A particle in a convex heptagon

The vertices are A(1, 0), B(9, 1), C(10, 2), D(7, 5), E(6, 5), F(4, 4) and G(0, 1). Bound the lowest eigenvalue λ of the continuum −∇² with hard walls.

Bounds are rounded outwards (lower ones down, upper ones up), and mean energies are rounded up. Gaps and errors come from the printed bounds.

Each side has a linear function d that vanishes on it, and a point's distance from it is d/|∇d|.

side | function | length | value at (6, 3) | length/distance
AB | d₁ = 8y + 1 − x | √65 | 19 | 65/19
BC | d₂ = y + 8 − x | √2 | 5 | 2/5
CD | d₃ = 12 − x − y | 3√2 | 3 | 2
DE | d₄ = 5 − y | 1 | 2 | 1/2
EF | d₅ = x + 4 − 2y | √5 | 4 | 5/4
FG | d₆ = 3x + 4 − 4y | 5 | 10 | 5/2
GA | d₇ = x + y − 1 | √2 | 8 | 1/4

The area is S = 28.5, the perimeter P = 23.369, and the last column adds up to Q = 10.321. As d₁ + 2d₃ + 3d₅ = 37, the inradius is R ≤ 37/(√65 + 2√2 + 3√5) ≤ 2.103. With j = 2.4048255… the first zero of J₀, the classical inequalities for convex regions give:

name | inequality | bound
Hersch | λ ≥ (π/2R)² | 0.5579
Makai | λ ≥ (πP/4S)² | 0.4147
Faber–Krahn | λ ≥ πj²/S | 0.6374
Pólya–Szegő | λ ≤ j²Q/2S | 1.048
Pólya | λ ≤ (πP/2S)² | 1.659

Next, |∇ψ|² = (8/9)(∂yψ)² + (1/18)(3∂xψ − ∂yψ)² + (1/18)(3∂xψ + ∂yψ)². The longest chords in these directions are (35/8)×(0, 1) (between E and (6, 5/8)), (27/13)×(3, −1) (between B and (36/13, 40/13)) and (11/4)×(3, 1) (between G and (33/4, 15/4)). On a chord t×v, the squared derivative along v costs at least π²/t², so λ ≥ π²(512/11025 + 169/13122 + 8/1089) ≥ 0.6579.

Barta's bound is the infimum of −∇²φ/φ for a positive φ. With φ = d₁^0.7 d₂^0.4 d₃^0.8 d₅^0.5 d₆^0.5 d₇^0.5 that ratio is

13.65/d₁² + 0.48/d₂² + 0.32/d₃² + 1.25/d₅² + 6.25/d₆² + 0.5/d₇² − 5.04/(d₁d₂) + 7.84/(d₁d₃) + 11.9/(d₁d₅) + 24.5/(d₁d₆) − 4.9/(d₁d₇) + 1.2/(d₂d₅) + 2.8/(d₂d₆) − 0.8/(d₃d₅) − 0.8/(d₃d₆) + 1.6/(d₃d₇) − 5.5/(d₅d₆) + 0.5/(d₅d₇) + 0.5/(d₆d₇).

Exact Bernstein coefficients on 21 triangles show it to be at least 0.551. At (5.9, 2.9), where d = (18.3, 5, 3.2, 2.1, 4.1, 10.1, 7.8), it is 0.5522. This bound is below Faber–Krahn's.

Crouzeix–Raviart elements prove λ₂ ≥ 1.56, so Temple's bound is mean − variance/(1.56 − mean). The trial states are d₁d₂d₃d₄d₅d₆d₇ times a polynomial. The mean energy and variance below belong to the polynomial that is best for Temple, and Rayleigh's upper bound has its own.

degree | terms | mean | variance | Temple | Rayleigh | gap/Rayleigh | time
0 | 1 | 1.229 | 0.875 | no bound | 1.229 | – | 6 ms
1 | 3 | 1.072 | 0.476 | 0.096 | 1.035 | 91% | 8 ms
2 | 6 | 1.0188 | 0.430 | 0.2242 | 0.9649 | 77% | 10 ms
4 | 15 | 1.0197 | 0.34108 | 0.3884 | 0.9165 | 58% | 20 ms
6 | 28 | 1.0189 | 0.3098 | 0.4463 | 0.9014 | 50% | 30 ms
8 | 45 | 1.0161 | 0.28667 | 0.4890 | 0.8955 | 45% | 50 ms

Lehmann–Goerisch with 976 quintic finite-element functions gives 0.8908270 ≤ λ ≤ 0.8908282. Measured from the latter, Temple's error at degree 8 is about 86 times Rayleigh's. At F, with 169.7°, ψ grows as r^1.06, but these polynomials as r².